Handy–Bessis bounds for the double well x¹² − x¹⁰

A particle on the whole line has H = ½p² + V, with V = x¹² − x¹⁰ and ħ = m = 1. V has local minima of −0.0670 at x ≈ ±0.913; a local maximum of 0 at x = 0. Bound the lowest level, E₀.

Bounds, including derived ones, are rounded outwards (lower ones down, upper ones up). Widths come from the printed numbers.

The lowest state has no node, so μₜ = ∫xᵗψ dx are the moments of a positive measure. For a test function h, (H − E)h = R with
  R = −0.5h″ + (x¹² − x¹⁰ − E)h.
At E = E₀, ∫Rψ dx = 0. Taking h = xᵗ for even t gives
  μₜ₊₁₂ − μₜ₊₁₀ − Eμₜ − 0.5t(t − 1)μₜ₋₂ = 0
With μ₀ = 1, in terms of E, μ₂, μ₄, μ₆, μ₈ and μ₁₀,
  μ₁₂ = E + μ₁₀
  μ₁₄ = 1 + E + Eμ₂ + μ₁₀
  μ₁₆ = 1 + E + 6μ₂ + Eμ₂ + Eμ₄ + μ₁₀
  μ₁₈ = 1 + E + 6μ₂ + Eμ₂ + 15μ₄ + Eμ₄ + Eμ₆ + μ₁₀
  μ₂₀ = 1 + E + 6μ₂ + Eμ₂ + 15μ₄ + Eμ₄ + 28μ₆ + Eμ₆ + Eμ₈ + μ₁₀

Their Hankel matrix must be positive. For instance,
  μ₈μ₁₂ − μ₁₀² = Eμ₈ − μ₁₀² + μ₁₀μ₈ ≥ 0
  μ₁₀μ₁₄ − μ₁₂² = −E² + μ₁₀ − Eμ₁₀ + Eμ₁₀μ₂ ≥ 0
Where that fails, some h has R > 0, which the integral above forbids at E₀. At E = 0.2,
  h = x⁴ − 10x² + 25.5
  h″ = 12x² − 20
  R = x¹⁶ − 11x¹⁴ + 35.5x¹² − 25.5x¹⁰ − 0.2x⁴ − 4x² + 4.9
R is positive, with minimum 0.11 at x ≈ ±0.944. As h > 0 too, the local energy E + R/h exceeds E, and E₀ > 0.2 (Barta).
At E = 0.9,
  h = x⁶ − 20x⁴ + 120x² − 140
  h″ = 30x⁴ − 240x² + 240
  R = x¹⁸ − 21x¹⁶ + 140x¹⁴ − 260x¹² + 140x¹⁰ − 0.9x⁶ + 3x⁴ + 12x² + 6
R is positive, with minimum 6.0 at x = 0. Here h changes sign at x ≈ ±1.23. Kept only where h < 0, so that hR < 0, the test function is a trial state of energy below E, so E₀ < 0.9.
The table has the best bounds found as more moments are used, each with an exactly checked h. Diagonalization guides the search for E. The interval's width is relative to the first excitation energy, E₁ − E₀ ≈ 1.87.

moments up to | largest parity block | E₀ | width | seconds
x¹² | 4 | ≥ −0.08 | — | 0.02
x¹⁴ | 4 | ≥ −0.08 | — | 0.02
x¹⁶ | 5 | ≥ 0.21 | — | 0.02
x²⁰ | 6 | [0.584, 0.74] | 0.083 | 0.03
x²⁴ | 7 | [0.584, 0.639] | 0.029 | 0.04
x²⁸ | 8 | [0.6227, 0.638] | 0.0082 | 0.05
x³² | 9 | [0.6232, 0.6266] | 0.0018 | 0.06
x⁴⁰ | 11 | [0.62573, 0.62588] | 8.0×10⁻⁵ | 0.09

Any positive factor may multiply both the measure and the test function, which changes the recursion. With moments up to x²⁰, and factors scaled to the diagonalized state's size:

factor | E₀ | width
exp(−0.4x²) | [0.56, 0.77] | 0.11
exp(−x²) | [0.46, 0.73] | 0.14
exp(−2x²) | [0.43, 0.70] | 0.14
exp(−0.3x⁴) | [0.56, 0.71] | 0.080
exp(−0.8x⁴) | [0.56, 0.71] | 0.080
exp(−2x⁴) | [−72.99, 1.06] | 40

With the factor exp(−0.3x⁴),
  R = −0.5h″ + 1.2x³h′ + (x¹² − x¹⁰ − 0.72x⁶ + 1.8x² − E)h
  μₜ₊₁₂ − μₜ₊₁₀ − 0.72μₜ₊₆ + 0.6(2t + 3)μₜ₊₂ − Eμₜ − 0.5t(t − 1)μₜ₋₂ = 0
At E = 0.6,
  h = x¹⁰ − 3x⁸ − 2x⁶ + 12x⁴ − 24x² + 39.8
  h′ = 10x⁹ − 24x⁷ − 12x⁵ + 48x³ − 48x
  h″ = 90x⁸ − 168x⁶ − 60x⁴ + 144x² − 48
  R = x²² − 4x²⁰ + x¹⁸ + 13.28x¹⁶ − 33.84x¹⁴ + 79.04x¹² − 83.24x¹⁰ − 43.92x⁸ + 135.744x⁶ − 78x⁴ + 14.04x² + 0.12
R is positive, with minimum 0.12 at x = 0. Also h > 0, so E₀ > 0.6.
At E = 0.69,
  h = x¹⁰ − 20x⁸ + 300x⁶ − 670x⁴ + 1270x² − 1870
  h′ = 10x⁹ − 160x⁷ + 1800x⁵ − 2680x³ + 2540x
  h″ = 90x⁸ − 1120x⁶ + 9000x⁴ − 8040x² + 2540
  R = x²² − 21x²⁰ + 320x¹⁸ − 970.72x¹⁶ + 1954.4x¹⁴ − 3342.2x¹² + 2123.71x¹⁰ + 1754.4x⁸ − 2722.6x⁶ + 1296.3x⁴ − 222.3x² + 20.3
R is positive, with minimum 7.9 at x ≈ ±0.369. Here h changes sign at x ≈ ±1.39, so E₀ < 0.69.

moments up to | E₀ with this factor | width | seconds
x¹² | ≥ −0.01 | — | 0.02
x¹⁴ | [−0.01, 1.03] | 0.56 | 0.02
x¹⁶ | [0.32, 1.03] | 0.38 | 0.03
x²⁰ | [0.56, 0.71] | 0.080 | 0.03
x²⁴ | [0.615, 0.650] | 0.019 | 0.04
x²⁸ | [0.620, 0.6272] | 0.0039 | 0.05
x³² | [0.62555, 0.6271] | 8.3×10⁻⁴ | 0.07
x⁴⁰ | [0.625799, 0.625860] | 3.3×10⁻⁵ | 0.1

E₀ is concave in the coefficient of x¹² in V, with slope ⟨x¹²⟩. The same method gives E₀ ≥ 0.618116 at 0.97 and E₀ ≥ 0.633058 at 1.03. The chords to E₀ ≤ 0.625860 at 1 put ⟨x¹²⟩ in [0.239, 0.259], and diagonalization gives 0.249.

Perturbation theory about the oscillator 8x², whose lowest state is exp(−2x²), multiplies that state by 1 + h₁ + h₂ + …, with
  h₁ = (3889635x² − 56700x⁴ − 60480x⁶ − 51840x⁸ − 36864x¹⁰ − 81920x¹²)/3932160
Its partial sums, of the terms as rounded, compare with the best bounds on E₀ as follows.

order | energy term | sum | (sum − nearer bound)/(E₁ − E₀)
0 and 1 | ≈ 1.011 | 1.011 | 0.21
2 | ≈ −0.283 | 0.728 | 0.055
3 | ≈ 4.861 | 5.589 | 2.7
4 | ≈ −1878.490 | −1872.901 | −1000

Let E* be the lowest level for odd states. With test functions x exp(−0.3x⁴) h,
  R = −0.5h″ + (1.2x³ − x⁻¹)h′ + (x¹² − x¹⁰ − 0.72x⁶ + 3x² − E)h
  μₜ₊₁₂ − μₜ₊₁₀ − 0.72μₜ₊₆ + 0.6(2t + 5)μₜ₊₂ − Eμₜ − 0.5t(t + 1)μₜ₋₂ = 0
  μ₁₂ = E − 3μ₂ + 0.72μ₆ + μ₁₀
  μ₁₄ = 3 + E − 3μ₂ + Eμ₂ − 5.4μ₄ + 0.72μ₆ + 0.72μ₈ + μ₁₀
  μ₁₆ = 3 + E + 7μ₂ + Eμ₂ − 5.4μ₄ + Eμ₄ − 7.08μ₆ + 0.72μ₈ + 1.72μ₁₀
At E = 2.4,
  h = x⁸ − 5.3x⁶ + 10.5x⁴ − 16x² + 19
  h′ = 8x⁷ − 31.8x⁵ + 42x³ − 32x
  h″ = 56x⁶ − 159x⁴ + 126x² − 32
  R = x²⁰ − 6.3x¹⁸ + 15.8x¹⁶ − 27.22x¹⁴ + 38.816x¹² − 13.96x¹⁰ − 44.94x⁸ + 44.94x⁶ − 0.3x⁴ − 9.6x² + 2.4
R is positive, with minimum 0.17 at x ≈ ±1.10. Also h > 0, so E* > 2.4.
At E = 2.67,
  h = x¹⁰ − 10x⁸ + 40x⁶ − 76x⁴ + 126x² − 145
  h′ = 10x⁹ − 80x⁷ + 240x⁵ − 304x³ + 252x
  h″ = 90x⁸ − 560x⁶ + 1200x⁴ − 912x² + 252
  R = x²² − 11x²⁰ + 50x¹⁸ − 116.72x¹⁶ + 209.2x¹⁴ − 284.8x¹² + 71.05x¹⁰ + 288.98x⁸ − 235.2x⁶ + 43.32x⁴ − 11.42x² + 9.15
R is positive, with minimum 1.1 at x ≈ ±0.783. Here h changes sign at x ≈ ±1.44, so E* < 2.67.
Moments up to x⁴⁰ put E* in [2.500722, 2.50089], and E* − E₀ in [1.874862, 1.875091].